Two-dimensional He⁺ in an anisotropic trap, odd in x and z: a moment bootstrap for the energy, and which identities to add

An electron moves in the xz plane at distance r from a charge 2 fixed at the origin, and at distance ρ from the z axis. A harmonic trap centred on the origin has frequency 0.4 along z and 1 across. E is the lowest level that is odd in x and z. In atomic units
  H = −∇²/2 + V, with V = −2/r + ρ²/2 + 2z²/25.
A large variational calculation gives E ≈ 0.94163 (computed). The task is to prove a lower bound without a basis set.

The configurations are 0 ≤ ρ ≤ r, and V = −2/r + 2r²/25 + 21ρ²/50. The lowest state is unique and has no nodes beyond those that its symmetry forces, so it is χ times a function of r and ρ², where χ = xz. As ∇²χ = 0, ∇²(χf) = χΔf, where Δf = ∇²f + 2∇χ·∇f/χ. Then, off the axis,
  |∇r|² = 1, |∇ρ|² = 1, ∇r·∇ρ = ρ/r, Δr = 5/r, Δρ = 2/ρ.

Let ψ be the lowest state, ⟨X⟩ the mean of X with weight |ψ|², and g = ∇ ln(ψ/χ). For any function f, ⟨f(H − E)⟩ = 0, which after integrating by parts reads
  ⟨f|g|²/2 + f(V − E) − Δf/4⟩ = 0.
For any vector field Y, integrating by parts gives
  ⟨Y·g + div Y/2⟩ = 0,
where div includes the weight |χ|², so that div(h∇v) = ∇h·∇v + hΔv. Here Y and ∇f must stay bounded near the charges, have no jumps, and grow at most like a power, so that no boundary term is left. The bootstrap keeps a few of these identities, forgets that they come from a wave function, and allows any probability distribution of the configuration and of g that satisfies them. The bound is the lowest energy of any allowed distribution. An identity that this distribution already satisfies can't improve it alone. One that it violates may not either, if other distributions tie with it. To prove a bound, add the identities with multipliers, so that f and Y become sums, and κ multiplies the virial theorem, ⟨|g|²/2 − V′/2⟩ = 0, where V′ is the derivative of V with respect to a dilation, which multiplies each term by its degree in length. Completing the square in g gives
  ⟨f(V − E) − κV′/2 − Δf/4 + div Y/2 − |Y|²/(2(f + κ))⟩ ≤ 0, provided that f ≥ 0 and f + κ ≥ 0.
So if the function in these brackets is nowhere negative with E₀ in place of E, then (E − E₀)⟨f⟩ ≥ 0, and E ≥ E₀. “Proved” means that this was verified rigorously for all configurations by Bernstein subdivision. Proved bounds are rounded down, and the gaps and their percentages come from the bounds and E as printed. Limits are for ε → 0⁺, and a vanishing probability can still add to a mean that is large there. The distributions are rounded, so they meet even the kept identities only to within about 3% of their terms.

Each round scans a list of 17 simple identities for single additions, taking each f with its matching Y. It also looks for groups, by adding all the identities up to some degree and, if they gain, dropping the least useful in turn. It sets aside additions that gain too little, are numerically doubtful, or would bring more than 6 new identities or 17 in all. Of the rest it keeps the one with the largest estimate of ln(old gap/new gap)/(n + 1), even if another has a better bound. Here n is the number of identities added, and the gap is to the computed E. Any other additions shown are picked afterwards, and only if their bounds are worse and don't nearly tie. The tests on the distributions also come afterwards, and play no part in the choice.

Start with (1) and (2):
  (1) f = 1: ⟨|g|²⟩/2 − 2⟨1/r⟩ + 2⟨r²⟩/25 + 21⟨ρ²⟩/50 − E = 0.
  (2) Y = ∇r: ⟨∇r·g⟩ + 5⟨1/r⟩/2 = 0.
With f = 1 and Y = 1.3∇r, E ≥ 0.09 is proved, which leaves a gap of 0.85 to the computed E.
The allowed distribution with the lowest energy is about this one (computed), which no wave function has:
  probability 1 at r = 1.95, ρ = 0 (along the axis), with g = −1.3∇r

Round 1. Some of the candidate identities, tested on this distribution with E = 0.09:
  (3) The virial theorem, from ⟨[H, G]⟩ = 0 for the generator G of dilations: ⟨|g|²⟩/2 − ⟨1/r⟩ − 2⟨r²⟩/25 − 21⟨ρ²⟩/50 = 0.
    Here the left side is 0.845 − 0.513 − 0.304 + 0 ≈ 0.028.
  (4) Y = r∇r: ⟨r∇r·g⟩ + 3 = 0.
    Here the left side is −2.54 + 3.00 ≈ 0.46.
  (5) Y = ρ∇ρ: ⟨ρ∇ρ·g⟩ + 3/2 = 0.
    Here the left side is 0 + 1.50 ≈ 1.50.
Adding identities to those kept so far would give (computed):
  (3): no gain (meaning under about 1% of what is left to gain)
  (4): E ≥ 0.23
  (5): E ≥ 0.73
  (4) and (5): E ≥ 0.85
Keep (4) and (5). With f = 1 and Y = (0.81 + 0.29r)∇r + 0.44ρ∇ρ, E ≥ 0.846 is proved, which leaves a gap of 0.096.
The allowed distribution with the lowest energy is about this one (computed), which no wave function has:
  probability 0.72 at r = 1.23, ρ = 1.23 (perpendicular to the axis), with g = −1.17∇r − 0.541∇ρ
  probability 0.28 at r = 3.1, ρ = 0 (along the axis), with g = −1.71∇r
  probability 0.0071ε at r = ε, ρ = 0 (at the origin, along the axis), with g = −0.81∇r

Round 2. Some of the candidate identities, tested on this distribution with E = 0.846:
  (3) as above.
    Here the left side is 1.46 − 0.68 − 0.30 − 0.46 ≈ 0.02.
  (6) f = ρ²: ⟨ρ²|g|²⟩/2 − 3/2 − 2⟨ρ²/r⟩ + 2⟨r²ρ²⟩/25 + 21⟨ρ⁴⟩/50 − E⟨ρ²⟩ = 0.
    Here the left side is 1.59 − 1.50 − 1.77 + 0.13 + 0.69 − 0.92 ≈ −1.78.
  (7) f = r: ⟨r|g|²⟩/2 − 5⟨1/r⟩/4 − 2 + 2⟨r³⟩/25 + 21⟨rρ²⟩/50 − E⟨r⟩ = 0.
    Here the left side is 2.57 − 0.85 − 2.00 + 0.77 + 0.56 − 1.48 ≈ −0.43.
  (8) Y = ρ²∇r: ⟨ρ²∇r·g⟩ + 7⟨ρ²/r⟩/2 = 0.
    Here the left side is −1.86 + 3.10 ≈ 1.24.
  (9) f = r²: ⟨r²|g|²⟩/2 − 3 − 2⟨r⟩ + 2⟨r⁴⟩/25 + 21⟨r²ρ²⟩/50 − E⟨r²⟩ = 0.
    Here the left side is 5.53 − 3.00 − 3.51 + 2.20 + 0.69 − 3.20 ≈ −1.29.
  (10) Y = r²∇r: ⟨r²∇r·g⟩ + 7⟨r⟩/2 = 0.
    Here the left side is −6.47 + 6.14 ≈ −0.33.
Adding identities to those kept so far would give (computed):
  (3): no gain
  (7): no gain
  (6) and (8): E ≥ 0.907
  (9) and (10): no gain
Keep (6) and (8). Leaving one of them out would give, for example (computed):
  (6) alone: no gain
With f = 1 + 0.053ρ² and Y = (0.8 + 0.24r + 0.17ρ²)∇r + 0.5106ρ∇ρ, E ≥ 0.906 is proved, which leaves a gap of 0.036.
The allowed distribution with the lowest energy is about this one (computed), which no wave function has:
  probability 0.41 at r = 1.9, ρ = 0 (along the axis), with g = −1.26∇r
  probability 0.34 at r = 1.64, ρ = 1.64 (perpendicular to the axis), with g = −1.44∇r − 0.733∇ρ
  probability 0.25 at r = 2.02, ρ = 0.94 (at 28° to the axis), with g = −1.37∇r − 0.458∇ρ
  probability 0.12ε at r = ε, ρ = 0 (at the origin, along the axis), with g = −0.8∇r

Round 3. Some of the candidate identities, tested on this distribution with E = 0.906:
  (11) Y = rρ∇ρ: ⟨rρ∇ρ·g⟩ + 3⟨r⟩/2 + ⟨ρ²/r⟩/2 = 0.
    Here the left side is −2.51 + 2.76 + 0.33 ≈ 0.58.
  (3) as above.
    Here the left side is 1.46 − 0.67 − 0.27 − 0.48 ≈ 0.04.
Adding identities to those kept so far would give (computed):
  (11): E ≥ 0.935
  (3): E ≥ 0.908
Keep (11). With f = 1 + 0.0189ρ² and Y = (0.8004 + 0.2806r + 0.056ρ²)∇r + (0.36ρ + 0.065rρ)∇ρ, E ≥ 0.9343 is proved, which leaves a gap of 0.0073.
The allowed distribution with the lowest energy is about this one (computed), which no wave function has:
  probability 0.477 at r = 1.84, ρ = 1.16 (at 39° to the axis), with g = −1.36∇r − 0.543∇ρ
  probability 0.27 at r = 1.56, ρ = 0.02 (at 1° to the axis), with g = −1.24∇r − 0.0092∇ρ
  probability 0.18 at r = 1.28, ρ = 1.28 (perpendicular to the axis), with g = −1.21∇r − 0.55∇ρ
  probability 0.073 at r = 3.22, ρ = 2.03 (at 39° to the axis), with g = −1.79∇r − 1.07∇ρ
  probability 0.062ε at r = ε, ρ = 0 (at the origin, along the axis), with g = −0.8∇r

Round 4. Some of the candidate identities, tested on this distribution with E = 0.9343:
  (7) as above.
    Here the left side is 2.83 − 0.82 − 2.00 + 0.54 + 1.06 − 1.65 ≈ −0.04.
  (10) as above.
    Here the left side is −5.95 + 6.18 ≈ 0.23.
  (3) as above.
    Here the left side is 1.47 − 0.66 − 0.27 − 0.52 ≈ 0.02.
  (12) Y = rρ²∇r: ⟨rρ²∇r·g⟩ + 4⟨ρ²⟩ = 0.
    Here the left side is −5.06 + 4.95 ≈ −0.11.
Adding identities to those kept so far would give (computed):
  (3), (7) and (10): E ≥ 0.9393
  (12): E ≥ 0.9351
  (7): no gain
  (3): E ≥ 0.9347
Keep (3), (7) and (10). Leaving one of them out would give, for example (computed):
  (3) and (7) alone: E ≥ 0.9347
  (7) and (10) alone: E ≥ 0.9360
With f = 1 + 0.367r + 0.0107ρ², Y = (1.0537 + 0.5537r + 0.12r² + 0.04ρ²)∇r + (0.2716ρ + 0.268rρ)∇ρ and κ = 0.14, E ≥ 0.9392 is proved, which leaves a gap of 0.0024.
The allowed distribution with the lowest energy is about this one (computed), which no wave function has:
  probability 0.33 at r = 2.5, ρ = 1.5 (at 37° to the axis), with g = −1.57∇r − 0.679∇ρ
  probability 0.21 at r = 1.76, ρ = 0 (along the axis), with g = −1.34∇r
  probability 0.21 at r = 1, ρ = 1 (perpendicular to the axis), with g = −1.16∇r − 0.356∇ρ
  probability 0.14 at r = 1.06, ρ = 0 (along the axis), with g = −1.16∇r
  probability 0.11 at r = 1.7, ρ = 1.7 (perpendicular to the axis), with g = −1.37∇r − 0.689∇ρ

Round 5. Some of the candidate identities, tested on this distribution with E = 0.9392:
  (9) as above.
    Here the left side is 5.94 − 3.00 − 3.48 + 1.30 + 2.42 − 3.19 ≈ −0.01.
  (13) f = r³: ⟨r³|g|²⟩/2 − 21⟨r⟩/4 − 2⟨r²⟩ + 2⟨r⁵⟩/25 + 21⟨r³ρ²⟩/50 − E⟨r³⟩ = 0.
    Here the left side is 13.4 − 9.1 − 6.8 + 3.0 + 5.6 − 6.8 ≈ −0.7.
  (14) Y = r³∇r: ⟨r³∇r·g⟩ + 4⟨r²⟩ = 0.
    Here the left side is −13.4 + 13.6 ≈ 0.2.
  (15) f = rρ²: ⟨rρ²|g|²⟩/2 − 3⟨r⟩/2 − 9⟨ρ²/r⟩/4 − 2⟨ρ²⟩ + 2⟨r³ρ²⟩/25 + 21⟨rρ⁴⟩/50 − E⟨rρ²⟩ = 0.
    Here the left side is 5.29 − 2.61 − 1.56 − 2.54 + 1.07 + 2.50 − 2.45 ≈ −0.30.
Adding identities to those kept so far would give (computed):
  (9): no gain
  (13), (14) and (15): E ≥ 0.94030
Keep (13), (14) and (15). Leaving one of them out would give, for example (computed):
  (13) and (14) alone: E ≥ 0.93996
  (13) and (15) alone: no gain
With f = 1 + 0.403r + 0.0145ρ² + 0.0026r³ − 0.0026rρ², Y = (1.0616 + 0.6275r + 0.1r² + 0.034ρ² + 0.012r³)∇r + (0.2507ρ + 0.3rρ)∇ρ and κ = 0.15, E ≥ 0.94025 is proved, which leaves a gap of 0.0014.
One more round was tried, but did not end in a better proved bound.

With 13 identities, the gap is 0.16% of the first one.